Weighted cluster bounds for the Hubbard model on a chain with four-rings, 8-rings and five sites per cell at n = 1

Spin-½ electrons move on an infinite one-dimensional lattice with sites A, B, C, D and E in each cell. Each cell's bonds, with the far end's cell offset in brackets, are of four types:
  α: B–C, D–E
  β: B–E, C–D
  γ: A–C(1), E–A(1)
  δ: B–D(1)
Coordination numbers are 2 for A, and 3 for B, C, D and E.

  H = −Σ_bonds t T_ij + Σ_sites (U/2) q_i²,

with T_ij = Σ_σ (c†_iσ c_jσ + h.c.) and q_i = n_i − 1. Here t = 1 and U = 4. There is n = 1 electron per site, and e is the ground-state energy per site. How well do clusters of 2 to 7 sites, and stars, bound e from below?

Bounds are rounded outwards (lower ones down, upper ones up), and levels are rounded down unless marked “about”. Unless stated otherwise, gaps and percentages come from the printed numbers.

Single bonds. Sharing each site's terms equally among its bonds writes H as a sum of two-site operators h.
  α, 2 per cell (1 = B, 2 = C): h = −T_12 + (2/3)(q_1² + q_2²). With N = 0 to 4 electrons the lowest levels are 4/3, −1/3, 2/3 − (2/3)√10 ≥ −1.4416, −1/3 and 4/3.
  β, 2 per cell (1 = B, 2 = E): the same h as α.
  γ, 2 per cell (1 = A, 2 = C): h = −T_12 + q_1² + (2/3) q_2². The levels are 5/3, 5/6 − (1/6)√37 ≥ −0.1805, −4/3, 5/6 − (1/6)√37 ≥ −0.1805 and 5/3.
  δ, 1 per cell (1 = B, 2 = D): the same h as α.
The minima add, so e ≥ [2 × (−1.4416) + 2 × (−1.4416) + 2 × (−1.3334) − 1.4416]/5 ≥ −1.9750.

Stars. Give each site its own terms and half of each of its bonds. Its neighbours then enter through a single orbital 2, with hopping ½√(Σt²).
  A: Σt² = 2 × 1², so h = −√0.5 T_12 + 2 q_1², with lowest levels 2, 1 − 0.5√6 ≥ −0.2248, 1 − √3 ≥ −0.7321, 1 − 0.5√6 ≥ −0.2248 and 2 for N = 0 to 4.
  B and D: Σt² = 3 × 1², so h = −√0.75 T_12 + 2 q_1², with lowest levels 2, 1 − 0.5√7 ≥ −0.3229, −1, 1 − 0.5√7 ≥ −0.3229 and 2 for N = 0 to 4.
  C and E: Σt² = 3 × 1², so h = −√0.75 T_12 + 2 q_1², with lowest levels 2, 1 − 0.5√7 ≥ −0.3229, −1, 1 − 0.5√7 ≥ −0.3229 and 2 for N = 0 to 4.
So e ≥ [−0.7321 + 2 × (−1.0000) + 2 × (−1.0000)]/5 ≥ −0.9465.

Upper bounds come from trial states. Uncorrelated sites, filled at random so as to minimize just the on-site terms, have energy 0. A Hartree–Fock state in a doubled cell (local spins up to 0.39, hardly any net spin) gives e ≤ −0.6109. Matrix-product states of bond dimension 16, 40 and 100 give e ≤ −0.5846, −0.6630 and −0.6856. A gap is the distance from a lower bound to −0.6856, relative to the energy 0.6856 gained over the uncorrelated sites.

Anderson's clusters. Averaging a ground state over the lattice's symmetries keeps its energy and gives equivalent terms equal means. The equivalent sites are B ~ D and C ~ E. So if a cluster operator h has the same total coefficient, for each type of term, as one cell of H, then 5e = ⟨h⟩, which is at least the lowest level λ of h over all sectors of particle number and Sᶻ. Particle–hole symmetry makes a chemical potential unnecessary. A cluster's means refer to the lowest state of h, or to a mixture if there are several. Several clusters (I, II, …) may share h, and then their λ add. In equal sharing, each of them counts once for every symmetric copy that it has per cell. The table gives the lower bound on e when each total is shared equally, and when the shares are optimized. Sites are named by position, so B1 is site B of cell 1.
row | sites | shape | bonds | largest sector | equal weights | optimized | gap | seconds
(a) | B0 E0 D1; A0 B1 C1; B0 C0 D0 | path; path; path | 1β 1δ; 1α 1γ; 1α 1β | 9 | −1.3373 | −1.2417 | 81% | 0.2
(b) | A0 C1 D1; B0 C0 D1; E0 A1 C2 | path; path; path | 1β 1γ; 1α 1δ; 2γ | 9 | −1.4321 | −1.2764 | 86% | 0.2
(c) | B0 C0 E0 D1; A0 B1 C1 D1; B0 E0 A1 C2 | star; star; path | 1α 1β 1δ; 1α 1β 1γ; 1β 2γ | 36 | −1.1561 | −0.9334 | 36% | 0.5
(d) | A0 B0 B1 C1 D1; B0 C0 D0 E0 D1; B0 E0 A1 D1 C2 | tree; 4-ring, one dangling site; path | 1α 1β 1γ 1δ; 2α 2β 1δ; 1β 2γ 1δ | 100 | −1.0362 | −0.9150 | 33% | 0.9
(e) | A0 B0 B1 C1 D1; B0 C0 D0 E0 D1; B0 D0 E0 A1 C2 | tree; 4-ring, one dangling site; tree | 1α 1β 1γ 1δ; 2α 2β 1δ; 1α 1β 2γ | 100 | −1.0441 | −0.8983 | 31% | 1
(f) | A0 B0 B1 C1 D1 E1; B0 C0 D0 E0 A1 C2 | 4-ring, two dangling sites; 4-ring, two dangling sites | 2α 2β 1γ 1δ; 2α 2β 2γ | 400 | −1.0174 | −0.8576 | 25% | 2
(g) | B0 C0 D0 E0 A1 D1 C2 | 4-ring, three dangling sites | 2α 2β 2γ 1δ | 1225 | −0.9257 | −0.8271 | 21% | 1
Optimized, (d) with 5 sites beats every equal-weight row.

Number the sites as listed, from 1. Row (a) has bonds β 12, δ 13 in I, α 23, γ 13 in II and α 12, β 23 in III. Its optimized weights round to
  h on I = −1.16 T_12 − T_13 + 3.41 q_1² + 0.28 q_3² − 0.17 q_2².
  h on II = −1.4 T_23 − 2 T_13 + 2 q_1² − 0.28 q_2² + 2.88 q_3².
  h on III = −0.6 T_12 − 0.84 T_23 − 0.11 q_1² + 0.7 q_3² + 1.29 q_2².
With 0, 1, 2, … electrons the lowest levels are about 3.52, −0.48, −1.742, −1.779, −1.742, −0.48, 3.52 on I; 4.60, −0.13, −3.103, −3.104, −3.103, −0.13, 4.60 on II; 1.88, −0.12, −1.325, −1.325, −1.325, −0.12, 1.88 on III. The proved minima give e ≥ [−1.7795 − 3.1037 − 1.3254]/5 ≥ −1.2418. Keeping more decimals of the minima gives −1.2417.

Row (c) has bonds α 12, β 13, δ 14 in I, α 23, β 34, γ 13 in II and β 12, γ 23 34 in III. Its optimized weights round to
  h on I = −0.89 T_12 − 0.89 T_13 − T_14 + 3.83 q_1² + 0.17 q_4².
  h on II = −1.11 T_23 − 1.1 T_34 − 1.61 T_13 + 1.23 q_1² + 3.92 q_3².
  h on III = −0.01 T_12 − 0.2 T_23 − 0.19 T_34 + 0.77 q_3² + 0.05 q_2² + 0.03 q_4².
The levels are about 4.00, −0.42, −1.72, −1.783, −1.783, −1.783, −1.72, −0.42, 4.00 on I; 5.15, 0.07, −2.37, −2.611, −2.611, −2.611, −2.37, 0.07, 5.15 on II; 0.85, −0.01, −0.245, −0.269, −0.273, −0.269, −0.245, −0.01, 0.85 on III. The proved minima give e ≥ [−1.7835 − 2.6109 − 0.2731]/5 = −0.9335. A separate certificate, not shown, has less rounded coefficients, and its own minima over all particle numbers give −0.9334.

Row (f) has bonds α 34 56, β 36 45, γ 14, δ 25 in I and α 12 34, β 14 23, γ 45 56 in II. Its optimized weights round to
  h on I = −0.21 T_34 − 0.8 T_56 − 0.11 T_36 − 0.92 T_45 − 0.15 T_14 − T_25 − 0.06 q_1² + 0.52 q_2² + 0.04 q_3² + 2.97 q_5² + 0.86 q_4² + 0.28 q_6².
  h on II = −0.19 T_12 − 0.8 T_34 − 0.77 T_14 − 0.2 T_23 − 1.31 T_45 − 0.54 T_56 + 2.06 q_5² + 0.22 q_1² + 0.25 q_3² − 0.05 q_2² + 2.85 q_4² + 0.06 q_6².
The levels are about 4.61, 0.85, −0.95, −1.52, −1.78, −1.921, −1.924, −1.921, −1.78, −1.52, −0.95, 0.85, 4.61 on I; 5.39, 1.33, −1.24, −1.84, −2.24, −2.363, −2.364, −2.363, −2.24, −1.84, −1.24, 1.33, 5.39 on II. The proved minima give e ≥ [−1.9244 − 2.3637]/5 ≥ −0.8577. A separate certificate with less rounded coefficients gives −0.8576.

Row (g) has bonds α 12 34, β 14 23, γ 45 57, δ 16. In its certificate, h is the sum over rows of the coefficient times the average of the operators.
operators | equal share | mean at equal shares (uncertified) | optimized coefficient, rounded
T_ij on α bonds, total −2:
  T_12 | 1/2 | 0.69 | −1.02
  T_34 | 1/2 | 0.91 | −0.98
T_ij on β bonds, total −2:
  T_14 | 1/2 | 0.62 | −1.63
  T_23 | 1/2 | 1.18 | −0.37
T_ij on γ bonds, total −2:
  T_45 | 1/2 | 0.90 | −1.44
  T_57 | 1/2 | 1.31 | −0.56
q_i² on B and D, total 4:
  q_1² | 1/3 | 0.30 | 3.14
  q_3² | 1/3 | 0.27 | 0.56
  q_6² | 1/3 | 0.22 | 0.3
q_i² on C and E, total 4:
  q_2² | 1/3 | 0.24 | 0.42
  q_4² | 1/3 | 0.27 | 3.62
  q_7² | 1/3 | 0.18 | −0.04
The terms that leave no choice add −T_16 + 2 q_5².
The levels are about 10.00, 4.34, 0.20, −1.86, −3.08, −3.72, −4.09, −4.135, −4.09, −3.72, −3.08, −1.86, 0.20, 4.34, 10.00. The proved minimum gives e ≥ −4.1355/5 = −0.8271. Equal weights let ⟨T_23⟩ exceed ⟨T_14⟩ by 0.56, and the optimum brings both to about 0.73.

Reweighting (g) gains 0.0986, or 41% of its gap at equal weights. By the unrounded bounds of separate runs, reweighting only T_ij gives 26% of that gain and only q_i² gives 16%.

The gap 0.1415 of (g) splits among the terms of H by the difference of their uncertified means:
term | coefficient per site | mean in the bound | in the best trial state | part of the gap
T_ij on α bonds | −0.4 | 0.900 | 0.689 | 0.084
T_ij on β bonds | −0.4 | 0.727 | 0.706 | 0.008
T_ij on γ bonds | −0.4 | 1.114 | 0.942 | 0.069
T_ij on δ bonds | −0.2 | 1.300 | 0.931 | 0.074
q_i² on A | 0.4 | 0.253 | 0.198 | −0.022
q_i² on B and D | 0.8 | 0.279 | 0.223 | −0.045
q_i² on C and E | 0.8 | 0.256 | 0.223 | −0.026

Result: −0.8271 ≤ e ≤ −0.6856, a gap of 21%. The lower bound comes from row (g), as worked above. The best mean-field energy found, −0.6109, is too high by 0.0747 to 0.2162.